The first electron miniband of a CdZnSe/ZnSe superlattice with eight layers in 23.5 nm

At zero in-plane momentum, an electron's envelope u(z) has H = −(d/dz) p (d/dz) + V, with p = (38.1/m) meV nm² for a relative mass m. These model layers repeat without end:

layer | material | d (nm) | V (meV) | m
1 | ZnSe | 1.2 | 250 | 0.16
2 | Cd0.3Zn0.7Se | 5 | 0 | 0.14
3 | ZnSe | 2 | 250 | 0.16
4 | Cd0.3Zn0.7Se | 5 | 0 | 0.14
5 | Cd0.15Zn0.85Se | 0.8 | 120 | 0.15
6 | ZnSe | 2 | 250 | 0.16
7 | Cd0.3Zn0.7Se | 6 | 0 | 0.14
8 | Cd0.15Zn0.85Se | 1.5 | 120 | 0.15

Enclose miniband 1 for all Bloch vectors, in meV.

All bounds are rounded outwards (lower ones down, upper ones up). Widths, gaps and percentages come from the printed bounds.

A free (Neumann) cut lets u jump, so it can only lower the levels. A hard (Dirichlet) one forces u = 0, and can only raise them. Neither leaves any dependence on the Bloch vector. Cutting all eight interfaces leaves boxes with levels V + p(jπ/d)², from j = 0 if free and j = 1 if hard. Here p ≈ 238.1, 272.14, 238.1, 272.14, 254.0, 238.1, 272.14, 254.0 and pπ²/d² ≈ 1632, 107.4, 587.5, 107.4, 3917, 587.5, 74.61, 1114. Rounded outwards, the free levels start 0, 0 and the hard ones 75, 108.

Cutting through the middles of layers 1, 3 and 6 leaves three wells.

between layers | lowest free levels ≥ | lowest hard levels ≤
1 and 3 | 37.97 | 64.14
3 and 6 | 41.38 | 52.32
6 and 1 | 32.08, 119.39 | 39.17, 153.43

Sorted, these put miniband 1 in [32.08, 39.17] and miniband 2 above 37.97, which doesn't separate them.

Each level is certified by a count. A layer's solution with end values u and w gives ⟨H − E⟩ = a(u² + w²) − 2buw, where q = √(|E − V|/p), a = pq cot qd and b = pq/sin qd (hyperbolic if E < V). Adding these forms gives an exact Schur complement, a cyclic matrix in which neighbouring interfaces couple by −b (the last by +b if u is antiperiodic). So the levels below E number Σ ⌊qd/π⌋, over layers with E > V, plus that matrix's negative pivots (Wittrick–Williams).

By Floquet theory the bottom of miniband 1 is the first periodic level. At E = 34.39, with p and q unrounded in the later columns:

layer | E − V | q | qd | a | b
1 | −215.61 | 0.9516 | 1.142 | 278.009 | 161.080
2 | 34.39 | 0.3555 | 1.777 | −20.278 | 98.844
3 | −215.61 | 0.9516 | 1.903 | 236.892 | 69.107
4 | 34.39 | 0.3555 | 1.777 | −20.278 | 98.844
5 | −85.61 | 0.5806 | 0.464 | 340.008 | 306.366
6 | −215.61 | 0.9516 | 1.903 | 236.892 | 69.107
7 | 34.39 | 0.3555 | 2.133 | −60.935 | 114.333
8 | −85.61 | 0.5806 | 0.871 | 210.120 | 149.684

From the interface before layer 1, the diagonal is 488.129, 257.731, 216.614, 216.614, 319.730, 576.900, 175.957, 149.185 and the corner entry −149.684. These rounded entries have pivots 488, 205, 169, 188, 268, 226, 155, 0.16, of the same signs as the exact ones, so the count is 0 + 0 = 0 and the bottom is above 34.39.

The top of miniband 1 is the first antiperiodic level. At E = 34.75:

layer | E − V | q | qd | a | b
1 | −215.25 | 0.9508 | 1.141 | 277.886 | 161.133
2 | 34.75 | 0.3573 | 1.787 | −21.327 | 99.558
3 | −215.25 | 0.9508 | 1.902 | 236.728 | 69.165
4 | 34.75 | 0.3573 | 1.787 | −21.327 | 99.558
5 | −85.25 | 0.5793 | 0.463 | 339.914 | 306.412
6 | −215.25 | 0.9508 | 1.902 | 236.728 | 69.165
7 | 34.75 | 0.3573 | 2.144 | −62.776 | 115.749
8 | −85.25 | 0.5793 | 0.869 | 209.956 | 149.760

From the interface before layer 1, the diagonal is 487.842, 256.559, 215.401, 215.401, 318.587, 576.642, 173.952, 147.180 and the corner entry 149.760. These rounded entries have pivots 488, 203, 167, 187, 265, 223, 153, −0.13, of the same signs as the exact ones, so the count is 0 + 1 = 1 and the top is below 34.75.

Bisecting on the same count gives the levels for each choice of cut:

cut at | bottom ≥ | top ≤ | excess over the last row's width | time
every interface | 0 | 75 | 2.2×10⁴% | –
every barrier | 32.08 | 39.17 | 1967% | 0.3 s
middle of layer 1 only | 34.12 | 36.21 | 509% | 0.1 s on average
middle of layer 2 only | 34.116 | 35.097 | 186% | –
middle of layer 3 only | 34.397 | 34.748 | 2.3% | –
middle of layer 4 only | 34.189 | 34.864 | 97% | –
middle of layer 5 only | 27.48 | 35.13 | 2130% | –
middle of layer 6 only | 32.55 | 37.05 | 1212% | –
middle of layer 7 only | 31.6 | 43.9 | 3486% | –
middle of layer 8 only | 26.4 | 41.6 | 4331% | –
no cut | 34.399 | 34.742 | – | 0.1 s

The free cut in layer 6 loses about 1.8 at the bottom. Adding γu² just after it and subtracting γu² just before it changes nothing in the uncut crystal, but makes the bound 33.768 at γ = 75, 34.399 at γ = 150 and −141.130 at γ = 300 meV nm. These γ are chosen from the uncut crystal's edge state, as about half, once and twice its p(du/dz)/u ≈ 151 there.

With no cut, the bottom is also at most 34.400 and the top at least 34.741, so the width lies in [0.341, 0.343]. Miniband 2 starts in [43.807, 43.808], so the gap above lies in [9.065, 9.067].